Do the charges −1, −1.1 and 1 bind at masses 1, 0.8 and 4?

In the 3D continuum (ħ = 1), three particles with masses 1, 0.8 and 4 and charges −1, −1.1 and 1 have
H = p₁²/2 + 5p₂²/8 + p₃²/8 + 1.1/r₁₂ − 1/r₁₃ − 1.1/r₂₃.
E is the bottom of the spectrum at zero total momentum.

Final and intermediate bounds are rounded outwards (lower ones down, upper ones up), with their coefficients rounded in the safe direction and the masses around a fixed centre up. Percentages come from the printed numbers.

1. The threshold. The atom 13 has reduced mass 0.8 and energy −0.4 and the atom 23 has reduced mass 2/3 and energy −121/300, so binding means E < −121/300 ≈ −0.40333. Far away, particle 1 feels 1/(10r), so any binding has to come from short distances.

2. One exponential. Any state's mean energy bounds E from above. Put r₁₂ = x + y, r₁₃ = x + z, r₂₃ = y + z, with volume r₁₂r₁₃r₂₃ dx dy dz. For the weight exp(−αx − βy − γz), let Π = αβγ. In units of 1/Π³, the overlap (the integral of 1) is 2(α + β + γ)(αβ + αγ + βγ) − 4Π, and the integral of 1/r₁₂ is 2α²β² + (α + β + γ)Π. By parts, ψ = e^(−F) has ⟨p²⟩ = ⟨∇²F⟩/2. Between two exponentials with exponents a, b and a′, b′ at a particle, its p² gives (a + b)(a′ + b′) − (ab′ + a′b)(1 − cos θ), with θ the angle there, and the integral of 1 − cos θ₁ is 4α²(β + γ). Take ψ = exp(−6r₁₃ − r₂₃/2).
ψ² has (α, β, γ) = (12, 1, 13), Π = 156 and overlap 2·26·181 − 4·156 = 8788. 1/r₁₂ gives 2·12² + 4056 = 4344, 1/r₁₃ gives 2·156² + 4056 = 52728 and 1/r₂₃ gives 2·13² + 4056 = 4394.
Then p₁² gives 6·52728 = 316368, p₂² gives (1/2)·4394 = 2197 and p₃² gives 6·52728 + (1/2)·4394 = 318565. The kinetic energy is (1/2)·316368 + (5/8)·2197 + (1/8)·318565 = 797511/4 and the net attraction is −1.1·4344 + 52728 + 1.1·4394 = 52783.
Multiplying the exponents by λ gives ⟨H⟩ ≤ 22.6875λ² − 6.00625λ. At λ ≈ 0.1324, E ≤ −6.00625²/(4·22.6875) ≤ −0.39752. That is 1.4% above −121/300.

3. Two exponentials. Take ψ = φ + 0.9χ, with φ = exp(r₁₂ − 4r₁₃ − 9r₂₃) and χ = exp(r₁₂ − 10r₁₃ − 3r₂₃).
φ² has (α, β, γ) = (6, 16, 26), Π = 2496 and overlap 2·48·668 − 4·2496 = 54144. 1/r₁₂ gives 2·96² + 119808 = 138240, 1/r₁₃ gives 2·156² + 119808 = 168480 and 1/r₂₃ gives 2·416² + 119808 = 465920.
Then p₁² gives −138240 + 4·168480 = 535680, p₂² gives −138240 + 9·465920 = 4055040 and p₃² gives 4·168480 + 9·465920 = 4867200. The kinetic energy is (1/2)·535680 + (5/8)·4055040 + (1/8)·4867200 = 3410640 and the net attraction is −1.1·138240 + 168480 + 1.1·465920 = 528928.
φχ has (α, β, γ) = (12, 10, 26), Π = 3120 and overlap 2·48·692 − 4·3120 = 53952. 1/r₁₂ gives 2·120² + 149760 = 178560, 1/r₁₃ gives 2·312² + 149760 = 344448 and 1/r₂₃ gives 2·260² + 149760 = 284960. The three 1 − cos θ give 20736, 15200 and 59488.
Then p₁² gives 27·53952 + 14·20736 = 1747008, p₂² gives 16·53952 + 12·15200 = 1045632 and p₃² gives 169·53952 − 102·59488 = 3050112. The kinetic energy is (1/2)·1747008 + (5/8)·1045632 + (1/8)·3050112 = 1908288 and the net attraction is −1.1·178560 + 344448 + 1.1·284960 = 461488.
χ² has (α, β, γ) = (18, 4, 26), Π = 1872 and overlap 2·48·644 − 4·1872 = 54336. 1/r₁₂ gives 2·72² + 89856 = 100224, 1/r₁₃ gives 2·468² + 89856 = 527904 and 1/r₂₃ gives 2·104² + 89856 = 111488.
Then p₁² gives −100224 + 10·527904 = 5178816, p₂² gives −100224 + 3·111488 = 234240 and p₃² gives 10·527904 + 3·111488 = 5613504. The kinetic energy is (1/2)·5178816 + (5/8)·234240 + (1/8)·5613504 = 3437496 and the net attraction is −1.1·100224 + 527904 + 1.1·111488 = 540294.4.
Relative to φ², the other two have the weights 1.8·(4/5)³ = 0.9216 and 0.81·(4/3)³ = 1.92. The sums are about 208191.3 for the norm, 11769310 for the kinetic energy and 1991601 for the attraction.
Multiplying the exponents by λ gives ⟨H⟩ ≤ 56.5313λ² − 9.56620λ. At λ ≈ 0.08461, E ≤ −9.56620²/(4·56.5313) ≤ −0.40469.

4. Bazley's lower bound. Since p₃² = (p₁ + p₂)² = 0.07p₁² − 7p₂²/93 + (100/93)(0.93p₁ + p₂)², the kinetic energy is at least that of masses 0.983 and 0.813 around a fixed centre. Without 1.1/r₁₂ the ground state is exp(−0.983r₁₃ − 0.8943r₂₃), at −0.4915 − 0.491865 = −0.983365, and the next level is 0.368625 higher. The bare ground state has ⟨r₁₂⟩ = 3/1.966 + 3/1.7886 − (3·0.983² + 7·0.983·0.8943 + 3·0.8943²)/(2·1.8773³) ≤ 2.338, so by Cauchy–Schwarz 1.1/r₁₂ is at least 1.1/2.338 times its projector. That lifts this one state and leaves the next level where it is.
E ≥ −0.983365 + min(1.1/2.338, 0.368625) = −0.61474.

Result: −0.61474 ≤ E ≤ −0.40469. The system is bound by at least 0.40469 − 121/300 ≥ 0.00135, or about 0.33% of the atom's binding energy, which step 2's state missed. A large basis gives −0.40988 (uncertified), so the proof finds about 21% of the binding.
Step 3's state has ⟨1/r₁₂⟩ ≤ 0.202, ⟨1/r₁₃⟩ ≈ 0.609 and ⟨1/r₂₃⟩ ≈ 0.383. So it stays below −121/300 while the coefficient of 1/r₁₂ is under 1.1 + 0.00135/0.202 ≥ 1.1066.

Second case. Three particles with masses 1, 0.8 and 4 and charges −1, −0.95 and 1.05 have
H = p₁²/2 + 5p₂²/8 + p₃²/8 + 0.95/r₁₂ − 1.05/r₁₃ − 0.9975/r₂₃.

1. The threshold. The atom 13 has reduced mass 0.8 and energy −0.441 and the atom 23 has reduced mass 2/3 and energy −0.33166875, so binding means E < −0.441. Far away, particle 2 feels −0.0475/r, which guarantees some binding but not how much.

2. One exponential. Take ψ = exp(−11r₁₃/2 − r₂₃/2).
ψ² has (α, β, γ) = (11, 1, 12), Π = 132 and overlap 2·24·155 − 4·132 = 6912. 1/r₁₂ gives 2·11² + 3168 = 3410, 1/r₁₃ gives 2·132² + 3168 = 38016 and 1/r₂₃ gives 2·12² + 3168 = 3456.
Then p₁² gives (11/2)·38016 = 209088, p₂² gives (1/2)·3456 = 1728 and p₃² gives (11/2)·38016 + (1/2)·3456 = 210816. The kinetic energy is (1/2)·209088 + (5/8)·1728 + (1/8)·210816 = 131976 and the net attraction is −0.95·3410 + 1.05·38016 + 0.9975·3456 = 40124.66.
Multiplying the exponents by λ gives ⟨H⟩ ≤ 19.0938λ² − 5.80507λ. At λ ≈ 0.1520, E ≤ −5.80507²/(4·19.0938) ≤ −0.44122. That is 0.050% below −0.441.

3. Two exponentials. Take ψ = φ + 2χ/3, with φ = exp(2r₁₂ − 6r₁₃ − 7r₂₃) and χ = exp(−7r₁₃ − r₂₃).
φ² has (α, β, γ) = (8, 10, 26), Π = 2080 and overlap 2·44·548 − 4·2080 = 39904. 1/r₁₂ gives 2·80² + 91520 = 104320, 1/r₁₃ gives 2·208² + 91520 = 178048 and 1/r₂₃ gives 2·260² + 91520 = 226720.
Then p₁² gives −2·104320 + 6·178048 = 859648, p₂² gives −2·104320 + 7·226720 = 1378400 and p₃² gives 6·178048 + 7·226720 = 2655328. The kinetic energy is (1/2)·859648 + (5/8)·1378400 + (1/8)·2655328 = 1623240 and the net attraction is −0.95·104320 + 1.05·178048 + 0.9975·226720 = 313999.6.
φχ has (α, β, γ) = (11, 6, 21), Π = 1386 and overlap 2·38·423 − 4·1386 = 26604. 1/r₁₂ gives 2·66² + 52668 = 61380, 1/r₁₃ gives 2·231² + 52668 = 159390 and 1/r₂₃ gives 2·126² + 52668 = 84420. The three 1 − cos θ give 13068, 4608 and 29988.
Then p₁² gives 28·26604 + 14·13068 = 927864, p₂² gives 5·26604 + 2·4608 = 142236 and p₃² gives 104·26604 − 55·29988 = 1117476. The kinetic energy is (1/2)·927864 + (5/8)·142236 + (1/8)·1117476 = 692514 and the net attraction is −0.95·61380 + 1.05·159390 + 0.9975·84420 = 193257.45.
χ² has (α, β, γ) = (14, 2, 16), Π = 448 and overlap 2·32·284 − 4·448 = 16384. 1/r₁₂ gives 2·28² + 14336 = 15904, 1/r₁₃ gives 2·224² + 14336 = 114688 and 1/r₂₃ gives 2·32² + 14336 = 16384.
Then p₁² gives 7·114688 = 802816, p₂² gives 16384 and p₃² gives 7·114688 + 16384 = 819200. The kinetic energy is (1/2)·802816 + (5/8)·16384 + (1/8)·819200 = 514048 and the net attraction is −0.95·15904 + 1.05·114688 + 0.9975·16384 = 121656.64.
Relative to φ², the other two have the weights (4/3)·(1040/693)³ ≈ 4.506497 and (4/9)·(65/14)³ ≈ 44.48089. The sums are about 888569.7 for the norm, 27609360 for the kinetic energy and 6596309 for the attraction.
Multiplying the exponents by λ gives ⟨H⟩ ≤ 31.0717λ² − 7.42351λ. At λ ≈ 0.1195, E ≤ −7.42351²/(4·31.0717) ≤ −0.44339.

4. Bazley's lower bound. Since p₃² = (p₁ + p₂)² = 0.48p₁² − 12p₂²/13 + (25/13)(0.52p₁ + p₂)², the kinetic energy is at least that of masses 0.893 and 0.982 around a fixed centre. Without 0.95/r₁₂ the ground state is exp(−0.93765r₁₃ − 0.979545r₂₃), at −0.49226625 − 0.48854806875 = −0.98081431875, and the next level is 0.3664110515625 higher. The bare ground state has ⟨r₁₂⟩ = 3/1.8753 + 3/1.95909 − (3·0.93765² + 7·0.93765·0.979545 + 3·0.979545²)/(2·1.917195³) ≤ 2.284, so by Cauchy–Schwarz 0.95/r₁₂ is at least 0.95/2.284 times its projector.
E ≥ −0.98081431875 + min(0.95/2.284, 0.3664110515625) ≥ −0.61441.

Result: −0.61441 ≤ E ≤ −0.44339. The system is bound by at least 0.44339 − 0.441 = 0.00239, or about 0.54% of the atom's binding energy. A large basis gives −0.44491 (uncertified), so the proof finds about 61% of the binding.
Step 3's state has ⟨1/r₁₂⟩ ≤ 0.147, ⟨1/r₁₃⟩ ≈ 0.807 and ⟨1/r₂₃⟩ ≈ 0.180. So it stays below −0.441 while the coefficient of 1/r₁₂ is under 0.95 + 0.00239/0.147 ≥ 0.966.